The Neumann gap of a polyomino of 26 squares

· · · · A · · · ·
· · · · B C · · ·
· · D E F G · · ·
· · H · I J · · ·
· K L M N O P Q R
S T · · U · · · ·
· V W · X · · · ·
Y Z · · · · · · ·

With ∂ψ/∂n = 0 on the boundary of these 26 unit squares, the continuum −∇² has λ₁ = 0. Bound λ₂. Does the Payne–Weinberger bound for convex regions survive?

Bounds are rounded outwards (lower ones down, upper ones up). Widths and ratios come from the printed bounds.

Let m be the mean of ψ on a square. Over adjacent pairs, Σ(m − m′)² ≤ ∫|∇ψ|², and the variance within the squares is at most ∫|∇ψ|²/π². Adding the variances between and within them gives 1/λ₂ ≤ 1/a + 1/π², where a is the gap of the squares' graph Laplacian.

Dropping CG, DH, GJ and JO leaves a tree. Join every pair of squares by its path. By Cauchy–Schwarz, 26/a is at most the largest total length of the paths through one link.

link | smaller side | sizes | each side's summed distances to it | total length
MN | HKLMSTVWYZ | 10, 16 | 32, 39 | 10×16 + 16×32 + 10×39 = 1062
LM | HKLSTVWYZ | 9, 17 | 23, 55 | 9×17 + 17×23 + 9×55 = 1039
IN | ABCDEFGIJ | 9, 17 | 17, 55 | 9×17 + 17×17 + 9×55 = 937
KL | KSTVWYZ | 7, 19 | 15, 73 | 7×19 + 19×15 + 7×73 = 929
KT | STVWYZ | 6, 20 | 9, 92 | 6×20 + 20×9 + 6×92 = 852
FI | ABCDEFG | 7, 19 | 9, 73 | 7×19 + 19×9 + 7×73 = 815
TV | VWYZ | 4, 22 | 4, 113 | 4×22 + 22×4 + 4×113 = 628
NO | OPQR | 4, 22 | 6, 71 | 4×22 + 22×6 + 4×71 = 504
OP | PQR | 3, 23 | 3, 93 | 3×23 + 23×3 + 3×93 = 417
BF | ABC | 3, 23 | 2, 96 | 3×23 + 23×2 + 3×96 = 403
VZ | YZ | 2, 24 | 1, 136 | 2×24 + 24×1 + 2×136 = 344
PQ | QR | 2, 24 | 1, 116 | 2×24 + 24×1 + 2×116 = 304
EF | DE | 2, 24 | 1, 98 | 2×24 + 24×1 + 2×98 = 268
NU | UX | 2, 24 | 1, 78 | 2×24 + 24×1 + 2×78 = 228
YZ | Y | 1, 25 | 0, 160 | 25 + 160 = 185
QR | R | 1, 25 | 0, 140 | 25 + 140 = 165
VW | W | 1, 25 | 0, 138 | 25 + 138 = 163
DE | D | 1, 25 | 0, 122 | 25 + 122 = 147
AB | A | 1, 25 | 0, 120 | 25 + 120 = 145
BC | C | 1, 25 | 0, 120 | 25 + 120 = 145
ST | S | 1, 25 | 0, 120 | 25 + 120 = 145
UX | X | 1, 25 | 0, 102 | 25 + 102 = 127
FG | G | 1, 25 | 0, 100 | 25 + 100 = 125
HL | H | 1, 25 | 0, 94 | 25 + 94 = 119
IJ | J | 1, 25 | 0, 88 | 25 + 88 = 113

So a ≥ 13/531 and λ₂ ≥ 0.0244. The full Laplacian has the diagonal (1, 3, 2, 2, 2, 4, 3, 2, 3, 3, 2, 3, 2, 4, 3, 2, 2, 1, 1, 3, 2, 3, 1, 1, 1, 2). With 0.0531 taken off it, the pivots are 0.947, 1.89, 1.42, 1.95, 1.43, 2.52, 1.49, 1.17, 2.31, 1.43, 1.95, 1.53, 1.29, 2.29, 1.21, 1.12, 1.06, −0.00033, 0.947, 140, 7.12, 2.29, 0.511, 0.733, 0.947, 0.00018. Only R's is negative, so a > 0.0531 and λ₂ ≥ 0.0528. From above, try a bilinear ψ with these corner values:

  ·   ·   ·   ·  −8  −8   ·   ·   ·   ·
  ·   ·   ·   ·  −8  −8  −8   ·   ·   ·
  ·   ·  −2  −3  −6  −8  −8   ·   ·   ·
  ·   ·  −1  −2  −6  −7  −8   ·   ·   ·
  ·   9   4   1  −5  −7  −9 −12 −13 −14
 15  13   9   1  −5  −7 −10 −12 −13 −14
 15  16  18  20  −7  −7   ·   ·   ·   ·
 23  22  21  20  −7  −7   ·   ·   ·   ·
 23  23  22   ·   ·   ·   ·   ·   ·   ·

Summed from A to Z, ∫|∇ψ|² = (0 + 16 + 0 + 12 + 76 + 16 + 4 + 124 + 16 + 16 + 244 + 244 + 216 + 24 + 40 + 40 + 6 + 6 + 24 + 258 + 16 + 132 + 24 + 0 + 4 + 12)/6 = 785/3, ∫ψ² = (2304 + 2032 + 2304 + 150 + 688 + 1648 + 2164 + 70 + 1414 + 2170 + 2878 + 622 + 252 + 1308 + 2470 + 4180 + 5628 + 6564 + 7842 + 7176 + 1528 + 13404 + 14052 + 1764 + 18634 + 17430)/36 = 30169/9 and ∫ψ = 3/4. Without its mean, ψ gives λ₂ ≤ 0.0781. On triangles of diameter h, Crouzeix–Raviart elements with Liu's correction, and conforming linear ones, give these lower and upper bounds:

h | edges | lower | upper | width/upper | time
1 | 179 | 0.0586 | 0.0791 | 26% | 20 ms
1/2 | 670 | 0.0639 | 0.0723 | 12% | 30 ms
1/4 | 2588 | 0.0663 | 0.0697 | 4.9% | 70 ms
1/8 | 10168 | 0.0672 | 0.0687 | 2.2% | 0.7 s (also bounding λ₃ to λ₆)

The farthest corners are 9 apart across and 4 in height. For a convex region, Payne and Weinberger would give λ₂ ≥ π²/97 ≥ 0.1017. Here that is false: it is 1.48 times the upper bound 0.0687, and the bilinear trial state already refutes it.